Euler–Rayleigh sums for a finite-range well in three dimensions

(a) A particle in three dimensions has H = p² − λv, with ħ = 1, v = 4 − r³ for r < 1 and v = 0 beyond. Enclose the coupling λ₁ above which it has a negative level. Also bound the next such coupling λ₂ with the same symmetry.
(b) Enclose the coupling λ₁ above which it has a negative level with angular momentum ℓ = 2. The rest is as in (a).

Bounds are rounded outwards (lower ones down, upper ones up). Gaps and percentages come from the rounded numbers as printed.

(a) The lowest state f is radial. Here ∇²f = f″ + 2f′/r, with weight r². At zero energy f ∝ 1/r outside, so f′(1) = −f(1). The regular solution of −∇²f = λvf is Σ(−λ)ᵏfₖ, with f₀ = 1, and each rⁿ in vfₖ puts rⁿ⁺²/((n + 2)(n + 3)) into fₖ₊₁. With cₖ = fₖ(1) + fₖ′(1), Σ(−λ)ᵏcₖ is entire of order ½ and equals Π(1 − λ/λⱼ). Newton's identities give sₖ = Σλⱼ⁻ᵏ, and sₖ^(−1/k) < λ₁ < sₖ₋₁/sₖ.

Order 1:
  f₁ = 2r²/3 − r⁵/30
  c₁ = 2 − 1/5 = 9/5
  s₁ = c₁ = 9/5
so λ₁ ≥ 0.555.

Order 2:
  f₂ = 2r⁴/15 − r⁷/70 + r¹⁰/3300
  c₂ = 2/3 − 4/35 + 1/300 = 389/700
  s₂ = c₁s₁ − 2c₂ = 81/25 − 389/350 = 149/70
so λ₁ ≥ 0.6854 and λ₁ ≤ 0.8457.

Order 3:
  f₃ = 4r⁶/315 − 2r⁹/945 + 179r¹²/1801800 − r¹⁵/792000
  c₃ = 4/45 − 4/189 + 179/138600 − 1/49500 = 143443/2079000
  s₃ = c₁s₂ − c₂s₁ + 3c₃ = 1341/350 − 3501/3500 + 143443/693000 = 12031/3960
so λ₁ ≥ 0.69044 and λ₁ ≤ 0.70062.

So 0.69044 ≤ λ₁ ≤ 0.70062, a gap of 1.5% of λ₁ itself. Numerically (uncertified) λ₁ ≈ 0.690820. On the same scale the lower bounds 0.55500, 0.68540 and 0.69044 miss it by 20%, 0.78% and 0.055%, and the upper bounds 0.84570 and 0.70062 by 22% and 1.4%.

Removing the first term from s₂, which works best, gives λ₂ ≥ (149/70 − 1/0.70062²)^(−1/2) ≥ 3.3, against about 6.00 (uncertified).

(b) Writing ψ = r²Yf(r), with Y a spherical harmonic, makes f a radial function in 7 dimensions, with ∇²f = f″ + 6f′/r and weight r⁶. At zero energy f ∝ 1/r⁵ outside, so f′(1) = −5f(1). The regular solution of −∇²f = λvf is Σ(−λ)ᵏfₖ, with f₀ = 1, and each rⁿ in vfₖ puts rⁿ⁺²/((n + 2)(n + 7)) into fₖ₊₁. With cₖ = fₖ(1) + fₖ′(1)/5, Σ(−λ)ᵏcₖ is entire of order ½ and equals Π(1 − λ/λⱼ).

Order 1:
  f₁ = 2r²/7 − r⁵/50
  c₁ = 2/5 − 1/25 = 9/25
  s₁ = c₁ = 9/25
so λ₁ ≥ 2.77.

Order 2:
  f₂ = 2r⁴/63 − 16r⁷/3675 + r¹⁰/7500
  c₂ = 2/35 − 64/6125 + 1/2500 = 5769/122500
  s₂ = c₁s₁ − 2c₂ = 81/625 − 5769/61250 = 2169/61250
so λ₁ ≥ 5.31 and λ₁ ≤ 10.17.

Order 3:
  f₃ = 4r⁶/2079 − 271r⁹/694575 + 449r¹²/18742500 − r¹⁵/2250000
  c₃ = 4/945 − 542/496125 + 449/5512500 − 1/562500 = 199691/62015625
  s₃ = c₁s₂ − c₂s₁ + 3c₃ = 19521/1531250 − 51921/3062500 + 199691/20671875 = 64433/11812500
so λ₁ ≥ 5.68 and λ₁ ≤ 6.493.

So 5.680 ≤ λ₁ ≤ 6.493, a gap of 14% of λ₁ itself. Numerically (uncertified) λ₁ ≈ 5.7780. On the same scale the lower bounds 2.770, 5.310 and 5.680 miss it by 52%, 8.1% and 1.7%, and the upper bounds 10.170 and 6.493 by 76% and 12%.

Removing the first term from s₂, which works best, gives λ₂ ≥ (2169/61250 − 1/6.493²)^(−1/2) ≥ 9.2, against about 16.3 (uncertified).